When does a star of 3 + 2 relativistic bosons with masses 1 and 4 collapse?

In the 3D continuum, H = Σ √(pᵢ² + mᵢ²) − GΣ mᵢmⱼ/rᵢⱼ, with ħ = c = 1. The bosons are 3 of mass 1 (A) and 2 of mass 4 (B). Bound G*, the coupling beyond which H has no lower bound.

Final and intermediate bounds are rounded outwards (lower ones down, upper ones up), with each t rounded up. Gaps come from the printed bounds.

1. Sharing out the pairs. By Kato's inequality, √(p² + m²) ≥ |p| ≥ 2/(πr) about any point. Split each pair's attraction between its two ends, and call a particle's total its load. Then H ≥ 0 if G times every load is at most 2/π. In units of G, the strengths total 3 for AA, 16 for BB and 24 for AB.
Split evenly, each A carries (3 + 0.5·24)/3 = 5 and B carries (16 + 0.5·24)/2 = 14. So G* ≥ 2/(π·14) ≥ 0.0454.
If A takes 0.95 of AB, each A carries (3 + 0.95·24)/3 = 8.6 and B carries (16 + 0.05·24)/2 = 8.6. So G* ≥ 2/(π·8.6) ≥ 0.0740.

2. A collapsing state. √(p² + m²) ≤ |p| + m, and e^(−ar) has ⟨|p|⟩ = 8a/(3π). Clouds from e^(−ar) and e^(−br) have ⟨1/r₁₂⟩ = ab(a² + 3ab + b²)/(a + b)³, which is 5a/8 at a = b. Put A in e^(−2λr) and B in e^(−5λr). The kinetic energy is at most the rest mass plus 128λ/(3π). The attraction is Gλ times 3·5·2/8 + 16·5·5/8 + 24·2·5·(2² + 3·2·5 + 5²)/7³ ≥ 95.032. If that wins, ⟨H⟩ → −∞ as λ grows, so G* ≤ 128/(3π·95.032) ≤ 0.1430.

Result: 0.0740 ≤ G* ≤ 0.1430. Relative to the upper bound, 0.1430, the gaps are 68.3% (even split) and 48.3% (tuned split).

Below collapse, use √(p² + m²) ≥ t|p| + m√(1 − t²) with t ≥ πG·load/2, so that t|p| cancels each load. From above, ⟨√(p² + m²)⟩ ≤ √(⟨p²⟩ + m²). At G = 0.05, t = 0.676, 0.676 puts the lowest energy above 3·√(1 − 0.676²) + 8·√(1 − 0.676²) ≥ 8.105. Step 2's state at λ = 0.2 puts it below 3·√(0.4² + 1²) + 2·√(1² + 4²) − 0.05·0.2·95.032 ≤ 10.527, against the rest mass 11.

Second case. The bosons are 3 of mass 1 (A) and 2 of mass 10 (B).

1. Sharing out the pairs. In units of G, the strengths total 3 for AA, 100 for BB and 60 for AB.
Split evenly, each A carries (3 + 0.5·60)/3 = 11 and B carries (100 + 0.5·60)/2 = 65. So G* ≥ 2/(π·65) ≥ 0.00979.
If A takes all of AB, each A carries (3 + 60)/3 = 21 and B carries (100)/2 = 50. So G* ≥ 2/(π·50) ≥ 0.01273.

2. A collapsing state. Put A in a state so wide that only its rest mass counts and B in e^(−λr). The kinetic energy is at most the rest mass plus 16λ/(3π). The attraction is Gλ times 100·5·1/8 = 62.5. If that wins, ⟨H⟩ → −∞ as λ grows, so G* ≤ 16/(3π·62.5) ≤ 0.02717.

Result: 0.01273 ≤ G* ≤ 0.02717. Relative to the upper bound, 0.02717, the gaps are 64.0% (even split) and 53.1% (tuned split).

At G = 0.009, t = 0.297, 0.707 puts the lowest energy above 3·√(1 − 0.297²) + 20·√(1 − 0.707²) ≥ 17.008. Step 2's state at λ = 2.9 puts it below 3 + 2·√(2.9² + 10²) − 0.009·2.9·62.5 ≤ 22.193, against the rest mass 23.

Third case. The bosons are 3 of mass 2 (A) and 2 of mass 3 (B).

1. Sharing out the pairs. In units of G, the strengths total 12 for AA, 9 for BB and 36 for AB.
Split evenly, each A carries (12 + 0.5·36)/3 = 10 and B carries (9 + 0.5·36)/2 = 13.5. So G* ≥ 2/(π·13.5) ≥ 0.04715.
If A takes 0.62 of AB, each A carries (12 + 0.62·36)/3 = 11.44 and B carries (9 + 0.38·36)/2 = 11.34. So G* ≥ 2/(π·11.44) ≥ 0.05564.

2. A collapsing state. Put A in e^(−4λr) and B in e^(−5λr). The kinetic energy is at most the rest mass plus 176λ/(3π). The attraction is Gλ times 12·5·4/8 + 9·5·5/8 + 36·4·5·(4² + 3·4·5 + 5²)/9³ ≥ 157.87. If that wins, ⟨H⟩ → −∞ as λ grows, so G* ≤ 176/(3π·157.87) ≤ 0.11829.

Result: 0.05564 ≤ G* ≤ 0.11829. Relative to the upper bound, 0.11829, the gaps are 60.1% (even split) and 53.0% (tuned split).

At G = 0.04, t = 0.719, 0.713 puts the lowest energy above 6·√(1 − 0.719²) + 6·√(1 − 0.713²) ≥ 8.377. Step 2's state at λ = 0.16 puts it below 3·√(0.64² + 2²) + 2·√(0.8² + 3²) − 0.04·0.16·157.87 ≤ 11.500, against the rest mass 12.